Sums of squares for the XZ chain in a field

Each site n ∈ ℤ has a spin ½, with Pauli matrices Xₙ, Yₙ, Zₙ, and

H = Σₙ [−XₙXₙ₊₁ + 1.5 ZₙZₙ₊₁ − 0.5 Zₙ].

Bound the ground-state energy per site, e, by writing H as a constant plus squares.

Bounds are rounded outwards (lower ones down, upper ones up), but values after ≈ are rounded to the nearest. Gaps come from the printed numbers.

Term by term, e ≥ −3. Anticommuting terms do better: (−X₁X₂ + 1.5Z₂Z₃)² = 3.25, which leaves −0.5Z₁, so e ≥ −0.5 − √3.25 ≥ −2.303.

A square A†A has a nonnegative mean, and a Pauli string's lies in [−1, 1]. Write ≃ for equality once summed over translates.
A = 7 − Z₂ + 6Z₁Z₂ − 4X₂X₃ has A†A = 102 − 12Z₁ − 14Z₂ + 84Z₁Z₂ − 56X₂X₃ ≃ 102 − 26Z₁ − 56X₁X₂ + 84Z₁Z₂.
The summand of H is then ≃ (1/56) A†A − 51/28 − (1/28) Z₁, so e ≥ −51/28 − 1/28 = −13/7 ≈ −1.8571.

A better choice:
B = 1 + 4Z₁ − 12Z₃ − 7Z₄ + 2iX₁Y₂ + 6iX₂Y₃ has B†B = 250 + 8Z₁ − 24Z₃ − 14Z₄ − 16Y₁Y₂ − 144X₂X₃ + 168Z₃Z₄ − 96Z₁Z₃ − 56Z₁Z₄ ≃ 250 − 30Z₁ − 144X₁X₂ − 16Y₁Y₂ + 168Z₁Z₂ − 96Z₁Z₃ − 56Z₁Z₄.
C = 2 − 9Z₂ − 8Z₃ − 3Z₄ − 3Z₅ + 5iX₁Y₂ + iX₂Y₃ has C†C = 193 − 36Z₂ − 32Z₃ − 12Z₄ − 12Z₅ − 90X₁X₂ − 16X₂X₃ + 18Y₂Y₃ + 144Z₂Z₃ + 48Z₃Z₄ + 18Z₄Z₅ + 54Z₂Z₄ + 48Z₃Z₅ + 54Z₂Z₅ ≃ 193 − 92Z₁ − 106X₁X₂ + 18Y₁Y₂ + 210Z₁Z₂ + 102Z₁Z₃ + 54Z₁Z₄.
The summand of H is then ≃ 0.0041 B†B + 0.00386 C†C − 1.76998 − 0.02188 Z₁ − 0.00044 X₁X₂ − 0.00388 Y₁Y₂ + 0.0006 Z₁Z₂ − 0.00012 Z₁Z₃ + 0.02116 Z₁Z₄, so e ≥ −1.81806, after subtracting the sizes of the leftover strings.

A better choice:
D = 6Z₁ + 4Z₂ − 8Z₃ − 5Z₄ + 2iX₁Y₂ + 2iX₂Y₃ − 5iY₂X₃ has D†D = 174 + 16X₁X₂ − 24Y₁Y₂ + 48Z₁Z₂ − 72X₂X₃ − 96Y₂Y₃ − 84Z₂Z₃ + 80Z₃Z₄ − 20X₁X₃ − 96Z₁Z₃ − 40Z₂Z₄ − 60Z₁Z₄ ≃ 174 − 56X₁X₂ − 120Y₁Y₂ + 44Z₁Z₂ − 20X₁X₃ − 136Z₁Z₃ − 60Z₁Z₄.
E = 11 − 9Z₂ − 8Z₃ + 2iX₁Y₂ + 3iX₂Y₃ + 3iY₂X₃ + 9Z₂Z₃ − 5X₃X₄ has E†E = 394 − 342Z₂ − 338Z₃ − 36X₁X₂ − 102X₂X₃ + 102Y₂Y₃ + 360Z₂Z₃ − 110X₃X₄ + 12X₁X₃ + 36X₁X₂Z₃ + 30X₂Z₃X₄ + 90Z₂X₃X₄ ≃ 394 − 680Z₁ − 248X₁X₂ + 102Y₁Y₂ + 360Z₁Z₂ + 12X₁X₃ + 36X₁X₂Z₃ + 30X₁Z₂X₃ + 90Z₁X₂X₃.
F = 9Z₂ + 9Z₃ + 4Z₄ + 3Z₅ − 4iX₁Y₂ − 3iX₂Y₃ − 2iY₂X₃ − X₃X₄ has F†F = 217 − 72X₁X₂ − 90X₂X₃ + 90Y₂Y₃ + 174Z₂Z₃ + 72Z₃Z₄ + 24Z₄Z₅ + 16X₁X₃ + 72Z₂Z₄ + 54Z₃Z₅ + 54Z₂Z₅ − 6X₂Z₃X₄ − 18Z₂X₃X₄ − 6X₃X₄Z₅ ≃ 217 − 162X₁X₂ + 90Y₁Y₂ + 270Z₁Z₂ + 16X₁X₃ + 126Z₁Z₃ + 54Z₁Z₄ − 6X₁X₂Z₃ − 6X₁Z₂X₃ − 18Z₁X₂X₃.
The summand of H is then ≃ 0.0035 D†D + 0.00074 E†E + 0.00384 F†F − 1.73384 + 0.0032 Z₁ + 0.0016 X₁X₂ − 0.00108 Y₁Y₂ + 0.0428 Z₁Z₂ − 0.00032 X₁X₃ − 0.00784 Z₁Z₃ + 0.00264 Z₁Z₄ − 0.0036 X₁X₂Z₃ + 0.00084 X₁Z₂X₃ + 0.00252 Z₁X₂X₃, so e ≥ −1.80028, after subtracting the sizes of the leftover strings.

Matrix-product states of bond dimension χ give e ≤ −1.666 (χ = 2) and −1.672 (χ = 4 to 32). From its unrounded means, the best has ⟨D†D⟩ = 16.4, ⟨E†E⟩ = 23 and ⟨F†F⟩ = 8.4. With their weights these contribute 0.057 + 0.017 + 0.032 = 0.106 to its excess of about 0.128 over −1.80028, and the leftover strings the rest. The best product state found has −1.500, which puts the correlation energy at about 0.172. Gaps to −1.672 below are fractions of that.

A semidefinite program finds the best squares built from all strings, of limited length, in a window of sites, with leftover terms of H bounded by their size:

most factors | most sites spanned | window | strings | e ≥ | gap | time
1 | 1 | 4 | 13 | −2.517 | 491% | 0.01 s
1 | 1 | 12 | 37 | −2.517 | 491% | 0.02 s
2 | 2 | 4 | 40 | −1.804 | 77% | 0.02 s
2 | 2 | 10 | 112 | −1.725 | 31% | 0.1 s
2 | 3 | 6 | 100 | −1.725 | 31% | 0.07 s
3 | 3 | 4 | 112 | −1.804 | 77% | 0.06 s
3 | 3 | 6 | 208 | −1.716 | 26% | 0.4 s
2 | 3 | 10 | 184 | −1.705 | 19% | 0.4 s
3 | 3 | 8 | 304 | −1.691 | 11% | 3 s
3 | 4 | 6 | 397 | −1.716 | 26% | 2 s

So −1.691 ≤ e ≤ −1.672. The lower bound comes from the row (3, 3, 8), by a separate certificate that is not printed. The row (2, 3, 10) falls from −1.705 to −1.721 when the squares may not use Yₙ anywhere, −1.715 without XₙZₙ₊₁, −1.715 without ZₙXₙ₊₁, −1.708 without Zₙ, −1.707 without ZₙZₙ₊₁, −1.707 without the identity, −1.707 without ZₙZₙ₊₂ and −1.706 without XₙXₙ₊₁. Other strings, which it uses no more than these, were not tested.

uncertified mean | best row's optimum | trial state
XₙXₙ₊₁ | 0.420 | 0.358
ZₙZₙ₊₁ | −0.846 | −0.876
Zₙ | 0.004 | 0.001
YₙYₙ₊₁ | 0.354 | 0.312
XₙXₙ₊₂ | 0.179 | 0.129
ZₙZₙ₊₂ | 0.717 | 0.768
ZₙZₙ₊₃ | −0.702 | −0.758
XₙXₙ₊₁Zₙ₊₂ | 0.010 | 0.004
XₙZₙ₊₁Xₙ₊₂ | 0.017 | 0.011